Ground-state energy of soft matter in the plane with the flat-topped repulsion exp(−(r/2)⁴)

Identical classical particles lie in the plane at mean density 1, with the pair energy v(r) = exp(−(r/2)⁴). They may coincide. Bound e₀, the infimum of the energy per particle e over all periodic configurations, with any cell and any number of particles in it.

Bounds are rounded outwards (lower ones down, upper ones up). Unless stated otherwise, gaps come from the printed bounds.

Poisson summation gives, for any smooth and rapidly falling radial h,
e = [ĥ(0) − h(0)]/2 + ½ Σ n (v − h)(r) + ½ Σ m ĥ(k),
where n is the mean number of partners at distance r, m ≥ 0 is the Bragg intensity at |k| > 0 (1 for each reciprocal vector of a lattice), and transforms use exp(−2πik·x). The first term is Cohn and Kumar's bound if h ≤ v and ĥ ≥ 0. Numerically v̂(0) = 11.1367, and v̂ dips to −0.63 at k = 0.41, so h = v isn't allowed. The triangular crystal has its first Bragg shell at 1.075, and putting that at the dip would take (1.075/0.41)² = 6.9 particles per site.

The best trial crystal from a wider scan, and four of its rivals, with each pair on a site costing v(0) = 1. Both v and e use the unrounded r, and e covers all shells, with the tail bounded.
crystal | per site | first three r (n) on other sites | v(r) | e, at most
triangular | 7 | 2.843 (42), 4.924 (42), 5.686 (42) | 0.0169, <10⁻¹², <10⁻¹² | 3.3539
triangular | 6 | 2.632 (36), 4.559 (36), 5.264 (36) | 0.0498, 1.9×10⁻¹², <10⁻¹² | 3.3962
triangular | 8 | 3.039 (48), 5.264 (48), 6.079 (48) | 0.00483, <10⁻¹², <10⁻¹² | 3.616
square | 7 | 2.646 (28), 3.742 (28), 5.292 (28) | 0.0468, 4.79×10⁻⁶, <10⁻¹² | 3.655
square | 6 | 2.449 (24), 3.464 (24), 4.899 (24) | 0.105, 0.000123, <10⁻¹² | 3.767
Thick alternating slabs of two crystals do better: triangular with 7 per site (volume 0.96 per particle, e ≤ 3.4874) and triangular with 6 per site (volume 1.07 per particle, e ≤ 3.0803). The lever rule gives them 7/11 and 4/11 of the particles, so e₀ ≤ 3.3394.

A certificate of degree 3. With x = 0.15πr² and y = πk²/0.15, the transform takes x, x², x³ times e⁻ˣ to 1 − y, 2 − 4y + y², 6 − 18y + 9y² − y³ times 0.15^(−1) e⁻ʸ. So
h = (0.9999 + 0.1622x + 0.1635x² − 0.05895x³) e⁻ˣ has
ĥ = 0.15^(−1) (1.1354 + 0.2449y − 0.36705y² + 0.05895y³) e⁻ʸ.
Interval arithmetic proves h ≤ v and ĥ ≥ 0. It's nearly tight at r = 0 (v = 1.000, h = 0.9999), r = 2.77 (v = 0.02523, h = 0.02521) and k = 0.42 (ĥ = 0.00048). With ĥ(0) = 7.5693 it gives e₀ ≥ 3.284.

Higher degrees, verified in the same way, with the best of five widths. Gaps are relative to the correlation energy, 2.229, by which the upper bound undercuts the 5.568 of uncorrelated particles. The shells (uncertified) are the first with a weight over 0.001 in the relaxed optimum, the cheapest n, m ≥ 0 that obey Poisson's formula to that degree. No configuration need have them.
degree | x/πr² | r (n) | k (m) | lower bound | gap | seconds (for that width)
3 | 0.15 | 0 (5.53), 2.768 (40.9) | 0.424 (6.26) | 3.2857 | 2.4% | 0.03
7 | 0.15 | 0 (5.59), 2.761 (39.7), 4.929 (61.4) | 0.419 (6.03), 0.748 (9.32) | 3.3210 | 0.83% | 0.05
15 | 0.15 | 0 (5.59), 2.759 (39.6), 4.783 (40) | 0.418 (6), 0.725 (6.07) | 3.3249 | 0.65% | 0.1
27 | 0.2 | 0 (5.59), 2.76 (39.6), 4.78 (39.6) | 0.418 (6), 0.725 (6) | 3.3250 | 0.65% | 0.2
Degree 41 gave no better verified bound. So 3.3250 ≤ e₀ ≤ 3.3394.

The gap, from unrounded values, shell by shell in the best trial state (within a slab, m is multiplied by its density):
crystal, per site | shell | n or m | share of gap
triangular, 7 | r = 0 | 6 | under 0.1%
triangular, 7 | r = 2.786 | 42 | 8.3%
triangular, 7 | k = 0.415 | 6.25 | 4.5%
triangular, 7 | k = 0.718 | 6.25 | 0.2%
triangular, 6 | r = 0 | 5 | under 0.1%
triangular, 6 | r = 2.723 | 36 | 8.9%
triangular, 6 | k = 0.424 | 5.61 | 4.2%
triangular, 6 | k = 0.735 | 5.61 | 0.2%
The density difference between the slabs, which is intensity near k = 0, supplies 72.8%. Farther shells supply 0.9%.

The last h also proves e₀ ≥ 3.825ρ − 0.5 at every density ρ. If no two particles are closer than r₀, h ≤ v is only needed beyond it, and degree 41 gives e ≥ 3.3277 for r₀ = 0.05, e ≥ 3.3359 for r₀ = 0.1 and e ≥ 3.3942 for r₀ = 0.2. So no configuration that keeps all particles 0.2 apart can reach e₀.